Delsarte–Yudin bounds for 35 particles on the sphere S² with the logarithmic repulsion −ln r

N = 35 classical particles lie on the unit sphere in ℝ³, and r is the chord between two. The energy E sums −ln r over all 595 pairs, and E₀ is its minimum.

Bounds are rounded outwards (lower ones down, upper ones up). Gaps come from the printed bounds, and shares of the gap are rounded so that they add up.

With t = x·y = 1 − r²/2, a pair has f(t) = −½ ln(2 − 2t). The zonal polynomials of S² are P₁ = t, P₂ = (3t² − 1)/2, P₃ = (5t³ − 3t)/2, P₄ = (35t⁴ − 30t² + 3)/8, P₅ = (63t⁵ − 70t³ + 15t)/8, P₆ = (231t⁶ − 315t⁴ + 105t² − 5)/16, P₇ = (429t⁷ − 693t⁵ + 315t³ − 35t)/16, … By the addition theorem, each structure factor S_k = 1 + (2/35) Σ_pairs P_k(t) is a sum of squares. For h = Σ c_k P_k,
E = 612.5 c₀ − 17.5 h(1) + Σ_pairs (f − h) + 17.5 Σ_(k≥1) c_k S_k,
so E₀ ≥ 612.5 c₀ − 17.5 h(1) if h ≤ f and c₁, c₂, … ≥ 0.

Where should h touch f? The uniform moments are ⟨t^j⟩ = 0, 1/3, 0, 1/5, 0, 1/7, 0, 1/9, 0, … If S₁ to S_m vanished, a particle's 34 partners would have Σ t^j = 35⟨t^j⟩ − 1 = −1, 32/3, −1, 6, −1, 4, −1, 26/9, −1, … up to j = m. Rule m, the Gauss or Radau quadrature for these sums, puts w partners at each root t of a polynomial. As f's derivatives are nonnegative, its Hermite interpolant there is an h ≤ f. Each has c_k ≥ 0, and proves E₀ ≥ 17.5 Σ w f. The last column is the rule's own 1 + Σ w P_(m+1)(t), which no real configuration can make negative. All entries are calculated from the unrounded t and w.
m | polynomial | t (w) | f(t) | lower bound | S_(m+1)
1 | 34t + 1 | −1/34 (34) | −0.3611 | −214.9 | −16
2 | (t + 1)(99t − 29) | −1 (8.48), 0.293 (25.52) | −0.6931, −0.1733 | −180.3 | −17
3 | 93t² + 6t − 29 | −0.592 (16.91), 0.527 (17.09) | −0.5789, 0.02785 | −163.1 | −11
4 | (t + 1)(145t² − 46t − 29) | −1 (3.74), −0.316 (17.29), 0.633 (12.96) | −0.6931, −0.4838, 0.1548 | −156.73 | −12
5 | 130t³ + 15t² − 72t − 3 | −0.784 (9.31), −0.041 (14.94), 0.710 (9.75) | −0.6360, −0.3669, 0.2727 | −153.08 | −8.4
6 | (t + 1)(161t³ − 45t² − 69t + 9) | −1 (2.08), −0.596 (10.95), 0.125 (13.01), 0.751 (7.97) | −0.6931, −0.5804, −0.2799, 0.3487 | −151.53 | −8.0
7 | 133t⁴ + 28t³ − 102t² − 12t + 9 | −0.870 (5.7), −0.381 (10.72), 0.262 (10.92), 0.779 (6.66) | −0.6596, −0.5081, −0.1949, 0.4088 | −150.697 | −5.4
8 | (t + 1)(189t⁴ − 28t³ − 126t² + 12t + 9) | −1 (1.27), −0.745 (7.12), −0.238 (10.09), 0.339 (9.51), 0.793 (6) | −0.6931, −0.6251, −0.4533, −0.1397, 0.4399 | −150.397 | −3.6
9 | 126t⁵ + 63t⁴ − 112t³ − 42t² + 18t + 3 | −0.923 (3.42), −0.614 (7.16), −0.139 (9.09), 0.378 (8.6), 0.798 (5.73) | −0.6735, −0.5860, −0.4117, −0.1089, 0.4527 | −150.307 | 0.93
At m = 10, the rule has a root outside (−1, 1). Rule 9 has S₁₁ = 9.7, S₁₂ = 0.39, S₁₃ = −3.3, S₁₄ = 1.2, S₁₅ = −0.30.

For an explicit h of degree 6, round the nodes to −1, −0.6, −0.6, 0.1, 0.1, 0.75, 0.75 (doubled where h is tangent). Calculated unrounded and shown to 5 decimals, f's divided differences are
order 0: −0.69315, −0.58158, −0.58158, −0.29389, −0.29389, 0.34657, 0.34657
order 1: 0.27893, 0.3125, 0.41097, 0.55556, 0.98533, 2
order 2: 0.08393, 0.14068, 0.20654, 0.6612, 1.56103
order 3: 0.05159, 0.0941, 0.33678, 1.38435
order 4: 0.03864, 0.17977, 0.77598
order 5: 0.08064, 0.44164
order 6: 0.20628
h = −0.69315 + 0.27893(t + 1) + 0.08393(t + 1)(t + 0.6) + 0.05159(t + 1)(t + 0.6)² + 0.03864(t + 1)(t + 0.6)²(t − 0.1) + 0.08064(t + 1)(t + 0.6)²(t − 0.1)² + 0.20628(t + 1)(t + 0.6)²(t − 0.1)²(t − 0.75)
= −0.34695 + 0.5065t + 0.23239t² + 0.06348t³ + 0.1236t⁴ + 0.3385t⁵ + 0.20628t⁶
= −0.21529 + 0.68965 P₁ + 0.32378 P₂ + 0.17583 P₃ + 0.09255 P₄ + 0.04298 P₅ + 0.01429 P₆.
Here f − h = (t + 1)(t + 0.6)²(t − 0.1)²(t − 0.75)² f⁽⁷⁾(ξ)/5040 ≥ 0, h(1) = 1.1238 and E₀ ≥ −151.6.

Rule 9 violates S₁₃ ≥ 0. Linear programs go further, with h ≤ f proved in interval arithmetic.
degree | k > 9 held at S_k ≈ 0 | nearest shells t (w) with w ≥ 0.01, uncertified | lower bound | next S_k ≤ −0.002 (k ≤ 28) | seconds
13 | 13 | −0.072 (6.79), 0.388 (8.25), 0.799 (5.68) | −150.297 | S₁₄ = −1.7 | 0.08
14 | 12, 13, 14 | −0.006 (4.3), 0.392 (8.07), 0.799 (5.67) | −150.296 | S₁₅ = −3.0 | 0.08
15 | 13, 14, 15 | 0.206 (3.17), 0.418 (6.52), 0.8 (5.6) | −150.2854 | S₁₆ = −0.75 | 0.1
16 | 12, 13, 14, 15, 16 | 0.24 (3.56), 0.426 (5.93), 0.8 (5.59) | −150.2844 | S₁₇ = −1.6 | 0.09
28 | 13, 14, 15, 16, 17, 25, 26 | 0.315 (5.27), 0.46 (3.66), 0.8 (5.56) | −150.2812 | – | 0.1

The best of 1000 numerical descents has, numerically, the point group C2, 18 kinds of site and the Delaunay coordinations 5 (×12), 6 (×23), with t from −0.99 to 0.838. Its verified energy gives −150.2812 ≤ E₀ ≤ −150.1920. Random positions average −114.92, so the correlation energy (the amount that the upper bound saves) is 35.27. Relative to the correlation energy, the gap is 183% at degree 1, 85% at 2, 37% at 3, 19% at 4, 8.2% at 5, 3.8% at 6, 1.4% at 7, 0.58% at 8, 0.33% at 9, 0.30% at 13, 0.29% at 14, 0.26% at 15, 0.26% at 16 and 0.25% at 28.

Of the remaining gap of 0.0892, Σ (f − h) supplies 47.6% (all shares are uncertified, and from unrounded values). Here the trial's pairs are assigned to the relaxed optimum's nearest shell in t, for the first 7 of 9:
r | partners, relaxed | partners, trial | share of gap
0.632 | 5.56 | 5.77 | 31.8%
1.040 | 3.66 | 3.66 | 1.3%
1.170 | 5.27 | 5.2 | 0.2%
1.437 | 2.30 | 2.11 | under 0.1%
1.499 | 2.56 | 2.06 | under 0.1%
1.575 | 4.54 | 5.14 | 0.1%
1.777 | 4.15 | 3.6 | 0.3%
The S_k supply 52.4%, with 19.0% from those that the next table leaves out. Forbidding P_k at degree 28 adds the last column to the relative gap. A 0 means zero within the solvers' tolerance.
k | c_k | relaxed S_k | trial S_k | share of gap | loss
1 | 0.709 | 0 | 0 | 0% | 600%
2 | 0.351 | 0 | 2.8×10⁻⁵ | 0.2% | 157%
6 | 0.0405 | 0 | 0.015 | 11.9% | 6.3%
7 | 0.0205 | 0 | 0.011 | 4.6% | 2.8%
8 | 0.00834 | 0 | 0.058 | 9.5% | 1.0%
9 | 0.00269 | 0 | 0.14 | 7.2% | 0.22%
10 | 0 | 2.3 | 3.3 | 0% | 0
11 | 0 | 7.0 | 4.5 | 0% | 0
12 | 0 | 0.014 | 0.62 | 0% | 0

No slack term can exceed the gap, so a ground state has every r ≥ 0.35 (by interval bounds on the last f − h; the trial's least is 0.570) and S₁ ≤ 0.0892/(17.5c₁) ≤ 0.0072, or |Σx| ≤ 0.51.